Young-diagram inequalities for the SU(4) comb on a J₁–J₂ backbone

For each n ∈ ℤ, the sites aₙ and bₙ have four states (colours), P swaps two sites, and

H = Σₙ [4 P(aₙ, aₙ₊₁) + P(aₙ, bₙ) + 2 P(aₙ, aₙ₊₂)].

Bound the ground-state energy per cell, e, in exact rationals.

Bounds are rounded outwards (lower ones down, upper ones up). The gap and percentages come from the printed bounds.

Averaged over n, let x = ⟨P(aₙ, aₙ₊₁)⟩, y = ⟨P(aₙ, bₙ)⟩ and z = ⟨P(aₙ, aₙ₊₂)⟩, so that e = 4x + y + 2z. A block here is two groups of sites, with one coupling inside each and one between them. The sum P(A) of all swaps in a group equals Σ(column − row) over the boxes of its Young diagram, which has at most four rows and is written by row lengths. The swaps across are P(A; B) = P(A ∪ B) − P(A) − P(B), and α⊗β → γ gives the diagrams of A, B and A ∪ B. A block's lowest level is a linear inequality on the means, and a linear program combines these.

Single bonds give x ≥ −1, y ≥ −1 and z ≥ −1, so e ≥ −4 − 1 − 2 = −7. Such blocks of three or four gain nothing in x, y and z alone.

Blocks of up to five sites:
- P(a₁, b₂, a₃, a₄; a₂) is least for [211]⊗[1] → [2111], at −5 + 2 = −3, so 2x + y + z ≥ −3 (the last optimum had −4).
- P(a₁, a₂, a₄, a₅; a₃) is least for [211]⊗[1] → [2111], at −5 + 2 = −3, so x + z ≥ −3/2 (was −2).
- 2P(a₁, a₃; a₂) − P(a₁, a₃) is least for [11]⊗[1] → [111], at 2(−3 + 1) − (−1) = −3, tied with [2]⊗[1] → [21], so 4x − z ≥ −3.
Then e = (2x + y + z) + (6/5)(x + z) + (1/5)(4x − z) ≥ −3 − 9/5 − 3/5 = −27/5 = −5.4. An optimal point is x = −9/10, y = −3/5, z = −3/5.

Blocks of six sites:
- P(a₁, a₂, b₃, a₄, a₅; a₃) is least for [221]⊗[1] → [2211], at −5 + 2 = −3, tied with [311]⊗[1] → [3111], so 2x + y + 2z ≥ −3 (was −18/5).
Then e = (2x + y + 2z) + (2/5)(x + z) + (2/5)(4x − z) ≥ −3 − 3/5 − 6/5 = −24/5 = −4.8. An optimal point is x = −9/10, y = 0, z = −3/5.

All two-group blocks of up to six among nine consecutive sites (ordered a₁, b₁, a₂, …), with 13 unknowns, stay at −24/5.

From above, take products of antisymmetrized blocks. A swap is −1 inside one, and between blocks its mean is the chance of equal colours. Periods of 1, 2, 3 and 4 cells were searched.
- Single sites, repeated every three cells: give colour 1 to a₁, b₂, b₃, colour 2 to b₁, a₂ and colour 3 to a₃. Then x = 0, y = 0 and z = 0, so e ≤ 0.
- Pairs, repeated every four cells: antisymmetrize a₁a₂ in colours {1, 2} and a₃a₄ in colours {3, 4}; give colour 1 to b₃, b₄ and colour 3 to b₁, b₂. Then x = (−2×1 + 2×0)/4 = −1/2, y = 0 and z = 0, so e ≤ −2.
- Up to four sites, repeated every four cells: antisymmetrize a₁a₂a₃a₄ in a singlet; give colour 1 to b₁, b₂, b₃, b₄. Then x = (−3×1 + 1/4)/4 = −11/16, y = 1/4 and z = (−2×1 + 2×1/4)/4 = −3/8, so e ≤ −13/4 = −3.25.

Numerically, weighted clusters of 8 sites certify e ≥ −5.829 (4 s), and a matrix-product state of bond dimension 32 certifies e ≤ −3.928 (7 s). The gap between the rational bounds −24/5 and −13/4 is 1.55, about 27% of the best upper bound's depth below the infinite-temperature energy of 1.75.

The matrix-product state has x = −0.796, y = −0.057 and z = −0.344 (uncertified).

With coupling J on the z bonds, e = 4x + y + Jz. The inequalities above give:

J | optimal x, y, z | e ≥
0 to 3/2 | −4/5, −1, −1/5 | −21/5 − (1/5)J
3/2 to 4 | −9/10, 0, −3/5 | −18/5 − (3/5)J
4 to 16 | −1/2, 0, −1 | −2 − J